Sharing out the kinetic energy in H₆⁵⁺ as a piece of the face-centred cubic lattice

Nuclei 1–6, each of charge 1, are fixed at (0,0,1), (1,0,0), (1,1,1), (2,0,1), (3,0,0) and (3,1,1), in units of 1.2/√2. An electron in ℝ³, at distances r₁, …, r₆ from them, has H = −½Δ − 1/r₁ − … − 1/r₆ in atomic units. How well do fragments of fewer than 6 nuclei bound its ground energy E from below?

Bounds are rounded outwards (lower ones down, upper ones up). Gaps, and the percentages of them closed, come from the printed bounds.

The point group Cs makes the sites within {2,3} and {5,6} equivalent. The distances are
site | to 1 | to 2 | to 3 | to 4 | to 5 | to 6
1 | 0 | 1.2 | 1.2 | 1.70 | 2.68 | 2.68
2 | 1.2 | 0 | 1.2 | 1.2 | 1.70 | 2.08
4 | 1.70 | 1.2 | 1.2 | 0 | 1.2 | 1.2
5 | 2.68 | 1.70 | 2.08 | 1.2 | 0 | 1.2

If H is an average of Hamiltonians with charges on fewer sites, E is at least the average of their ground energies, since H's ground state is a trial state for each of these fragments. If each fragment's weight is shared among its images under Cs, it's enough to match the total charges 1 on {1}, 2 on {2,3}, 1 on {4} and 2 on {5,6}. Single atoms do best with charge 6 each and the weights 1/6, 1/3, 1/6 and 1/3, which gives E ≥ −18. For more sites, a search with linear programs picks weights, and charges in steps of 0.5. Beyond pairs it skips some sets of sites, favouring the most spread out. Pairs are certified in spheroidal coordinates, larger fragments by Birman–Schwinger.

With nearest-neighbour pairs:
−½Δ − 3/r₁ − 3/r₂ (sites 1.2 apart) ≥ −7.520, weight 1/3
−½Δ − 3/r₂ − 3/r₃ (sites 1.2 apart) ≥ −7.520, weight 1/6
−½Δ − 3/r₄ − 3/r₅ (sites 1.2 apart) ≥ −7.520, weight 1/3
−½Δ − 3/r₅ − 3/r₆ (sites 1.2 apart) ≥ −7.520, weight 1/6
The charges add up: (1/3)(3) = 1 on {1}; (1/3)(3) + (1/6)(6) = 2 on {2,3}; (1/3)(3) = 1 on {4}; (1/3)(3) + (1/6)(6) = 2 on {5,6}. So E ≥ −(1/3)(7.520) − (1/6)(7.520) − (1/3)(7.520) − (1/6)(7.520) ≥ −7.520.

With all pairs:
−½Δ − 3/r₁ − 3/r₄ (sites 1.70 apart) ≥ −6.475, weight 1/3
−½Δ − 3/r₂ − 3/r₆ (sites 2.08 apart) ≥ −6.034, weight 2/3
The charges add up: (1/3)(3) = 1 on {1}; (2/3)(3) = 2 on {2,3}; (1/3)(3) = 1 on {4}; (2/3)(3) = 2 on {5,6}. So E ≥ −(1/3)(6.475) − (2/3)(6.034) ≥ −6.181.

With triples:
−½Δ − 2.5/r₁ − 2/r₄ − 2/r₅ (sites 1.70, 2.68, 1.2 apart) ≥ −5.413, weight 2/5
−½Δ − 2/r₂ − 2/r₃ − 2/r₄ (sites 1.2, 1.2, 1.2 apart) ≥ −6.126, weight 1/45
−½Δ − 1.5/r₂ − 2/r₃ − 2/r₅ (sites 1.2, 1.70, 2.08 apart) ≥ −4.522, weight 52/135
−½Δ − 2/r₂ − 2/r₃ − 2.5/r₅ ≥ −5.632, weight 4/45
−½Δ − 2/r₂ − 1.5/r₄ − 2/r₆ (sites 1.2, 2.08, 1.2 apart) ≥ −4.779, weight 14/135
The charges add up: (2/5)(2.5) = 1 on {1}; (1/45)(4) + (52/135)(3.5) + (4/45)(4) + (14/135)(2) = 2 on {2,3}; (2/5)(2) + (1/45)(2) + (14/135)(1.5) = 1 on {4}; (2/5)(2) + (52/135)(2) + (4/45)(2.5) + (14/135)(2) = 2 on {5,6}. So E ≥ −(2/5)(5.413) − (1/45)(6.126) − (52/135)(4.522) − (4/45)(5.632) − (14/135)(4.779) ≥ −5.040.

With quadruples:
−½Δ − 1.5/r₁ − 1.5/r₂ − 1.5/r₄ − 1.5/r₆ (sites 1.2, 1.70, 2.68, 1.2, 2.08, 1.2 apart) ≥ −4.756, weight 2/3
−½Δ − 1.5/r₂ − 1.5/r₃ − 1.5/r₅ − 1.5/r₆ (sites 1.2, 1.70, 2.08, 2.08, 1.70, 1.2 apart) ≥ −4.556, weight 1/3
The charges add up: (2/3)(1.5) = 1 on {1}; (2/3)(1.5) + (1/3)(3) = 2 on {2,3}; (2/3)(1.5) = 1 on {4}; (2/3)(1.5) + (1/3)(3) = 2 on {5,6}. So E ≥ −(2/3)(4.756) − (1/3)(4.556) ≥ −4.690.

All 6 nuclei together, with 10 Sturmian shells each, give −4.4469 ≤ E ≤ −4.4412 in 1.7 s. Gaps are measured from −4.4412.
fragments | site sets tried | lower | gap/(−E) | previous gap closed | added time
atoms | 4 | −18 | 305% | – | –
nearest-neighbour pairs | 5 | −7.520 | 69% | 77% | 0.1 s
all pairs | 9 | −6.181 | 39% | 43% | 0.2 s
triples | 11 | −5.040 | 13% | 66% | 12 s
quadruples | 7 | −4.690 | 5.6% | 58% | 16 s

By weight, the chosen pairs are 1.95 apart, against 1.61 over all 15 pairs. Searching again without one pair and its equivalents takes −6.181 to −6.475 for {2,6} and −6.399 for {1,4}. The pair bound lets each fragment choose its own state, with these uncertified moments:
state | ⟨−½Δ⟩ | ⟨1/r⟩ at 1 | ⟨1/r⟩ at 2,3 | ⟨1/r⟩ at 4 | ⟨1/r⟩ at 5,6
{1,4}, charges 3, 3 | 3.99 | 1.74 | – | 1.74 | –
{2,6}, charges 3, 3 | 4.17 | – | 1.70 | – | 1.70
all 6 | 1.2 | 0.740 | 1.05 | 1.25 | 0.769
On average they pay 4.11 of kinetic energy for 10.3 of attraction, where the real state pays 1.2 for 5.6.

The nuclei repel by at least 10.14, so the −7.520 from nearest-neighbour pairs, unlike the atoms' bound, puts this geometry above −0.5, the energy of hydrogen and 5 distant bare nuclei.